One biased qubit and two modes with transverse and anisotropic coupling

With Pauli matrices X, Y, Z and untruncated oscillators a and b, in units of a's quantum,
H = 0.25X + 0.5Z + a†a + 0.5b†b + 0.4X(a + a†) + [(0.4X + 0.2iY)b† + h.c.].
Bound the ground energy E from below, by sums of squares and by constraints on the ground state's moments.

Bounds are rounded outwards (lower ones down, upper ones up). Gaps and percentages come from the printed numbers, unless stated otherwise.

H is real. A Ritz state with up to 10 quanta gives E ≤ −0.91733773, which is S ≈ 0.358 below the uncoupled level at −0.559. Dropping the squares A†A with A = 0.4X + a and 0.5A†A with A = 0.8X + 0.4iY + b leaves −0.56 + 0.25X + 0.82Z, so E ≥ −1.4173, a gap of 1.4 S.

Any other squares A†A may be dropped too, if what remains acts on the qubit alone. Letting A combine a, a†, b, b† and qubit operators of the same symmetry gives −0.9779, closing 88% of that gap. Further terms in A, the best pair first, with the runners-up in brackets:
Zb and Zb†: −0.9362, 96% closed (in their place, the pair with Za would reach about −0.9627 and that with Xb −0.9723).
iYb and iYb†: −0.9261, 98% closed (in their place, the pair with Xa would reach about −0.9306 and that with Za −0.9316).
Za and Za†: −0.9237, 99% closed (in their place, the pair with Xa would reach about −0.9251 and that with Xb −0.9255).
iYa and iYa†: −0.9193, 99.6% closed (in their place, the pair with Xb would reach about −0.9222 and that with Xa −0.9237).

Pruned and rounded, such a certificate is H = R + Σ Qᵢⱼvᵢ†vⱼ, with Q positive semidefinite and given by its lower triangle:
v = (X, iY, Z, a, a†, b, b†, Zb, Zb†),
Q = [0.505; −0.275, 0.29; −0.078, 0.125, 0.089; 0.341, −0.064, 0.035, 0.982; 0.059, −0.064, −0.035, 0, 0.018; 0.24, −0.023, 0.047, −0.022, 0.001, 0.353; 0.086, −0.088, −0.047, −0.001, 0.022, 0.01, 0.033; 0.055, 0, −0.035, 0.018, 0.012, 0.025, 0.016, 0.092; −0.08, 0.074, 0.035, −0.012, −0.018, −0.016, −0.025, −0.01, 0.022].
Expanding reproduces H's terms with oscillators, for example:
Xa: 0.341 + 0.059 = 0.4
Xb: 0.24 + 0.086 + 0.074 = 0.4
iYb: −0.055 − 0.08 + 0.023 − 0.088 = −0.2
a†a: 0.982 + 0.018 = 1
b†b: 0.353 + 0.033 + 0.092 + 0.022 = 0.5
b: −0.035 + 0.035 = 0
iYa: 0.064 − 0.064 = 0
Za: 0.035 − 0.035 = 0
Zb: 0.047 − 0.047 = 0
ab: −0.001 + 0.001 = 0
What remains is R = −0.957, so E ≥ −0.957. This short version closes 92% of the first gap.

Allowing every A that is linear in the oscillators is the same as minimizing ⟨H⟩ over moments of degree 2 with all ⟨A†A⟩ ≥ 0, and gives −0.9193. An eigenstate also has ⟨[H, O]⟩ = 0, which that optimum violates. Of the most violated cases, these four gain most, with shares from unrounded bounds:
[H, Xb] = −0.4 + 0.2Z − 0.5Xb + iYb − 0.4(Zb² − Zb†b) has the mean 0.016. Imposed alone, it closes 9.4% of what is left.
[H, Zb] = −0.2X − 0.4iY − 0.5iYb − 0.5Zb − 0.8i(Yab + Ya†b + Yb² + Yb†b) + 0.4(Xb² − Xb†b) has the mean 0.021. Imposed alone, it closes 7.2% of what is left.
[H, iYb] = 0.2 − 0.4Z + Xb − 0.5iYb − 0.5Zb − 0.8(Zab + Za†b + Zb² + Zb†b) has the mean 0.026. Imposed alone, it closes 4.1% of what is left.
[H, Xa] = −0.4 − Xa + iYa − 0.4(Zab − Zb†a) has the mean 0.011. Imposed alone, it closes 3.5% of what is left.
A ground state has ⟨O†[H, O]⟩ ≥ 0 as well, since O cannot lower its energy. The cases that limit the fourth moments are
O = a²: ⟨0.8Xa†²a + 2a†²a²⟩ ≤ 0.
O = ab: ⟨0.4(Xa†b†a + Xa†b†b) + 0.2iYa†b†a + 1.5a†b†ab⟩ ≤ 0.
O = b²: ⟨0.8Xb†²b + 0.4iYb†²b + b†²b²⟩ ≤ 0.

In the table O runs over the products whose commutator fits the degree, and ⟨Oᵢ†[H, Oⱼ]⟩ is a positive matrix.
constraints | moments | lower bound | gap/S | time
degree 2: squares | 32 | −0.9193 | 0.0055 | 10 ms
and [H, O] | 32 | −0.91821 | 0.0024 | 10 ms
and O†[H, O] | 32 | −0.91821 | 0.0024 | 20 ms
degree 4: squares alone | 145 | −0.9193 | 0.0055 | 60 ms
and O†[H, O] for O = a², ab, b² | 145 | −0.91750 | 4.5e-4 | 60 ms
and [H, O] | 145 | −0.917392 | 1.5e-4 | 70 ms
and O†[H, O] | 145 | −0.91733775 | 5.6e-8 | 0.1 s
Squares of degree 4 alone gain nothing, as their quartic terms cannot cancel. The solver's residuals are bounded with the ground state's ‖aᵏψ‖ ≤ 0.4ᵏ and ‖bᵏψ‖ ≤ 1.2ᵏ, which follow from taking those powers for O. Maximizing ⟨H⟩ under the last row's constraints gives E ≤ −0.9173376 with no trial state.

With ⟨H⟩ held below the Ritz bound, the sixth row encloses these moments of the equal mixture of ground states:
moment | first row's optimum (uncertified) | proved
⟨X⟩ | −0.677 | [−0.6927, −0.6920]
⟨Z⟩ | −0.540 | [−0.5409, −0.5406]
⟨Xa⟩ | −0.294 | [−0.2910, −0.2908]
⟨Xb⟩ | −0.572 | [−0.5681, −0.5676]
⟨iYb⟩ | 0.180 | [0.1785, 0.1788]
⟨a²⟩ | 0.118 | [0.1163, 0.1164]
⟨a†a⟩ | 0.099 | [0.0974, 0.0977]
⟨b†b⟩ | 0.374 | [0.3737, 0.3743]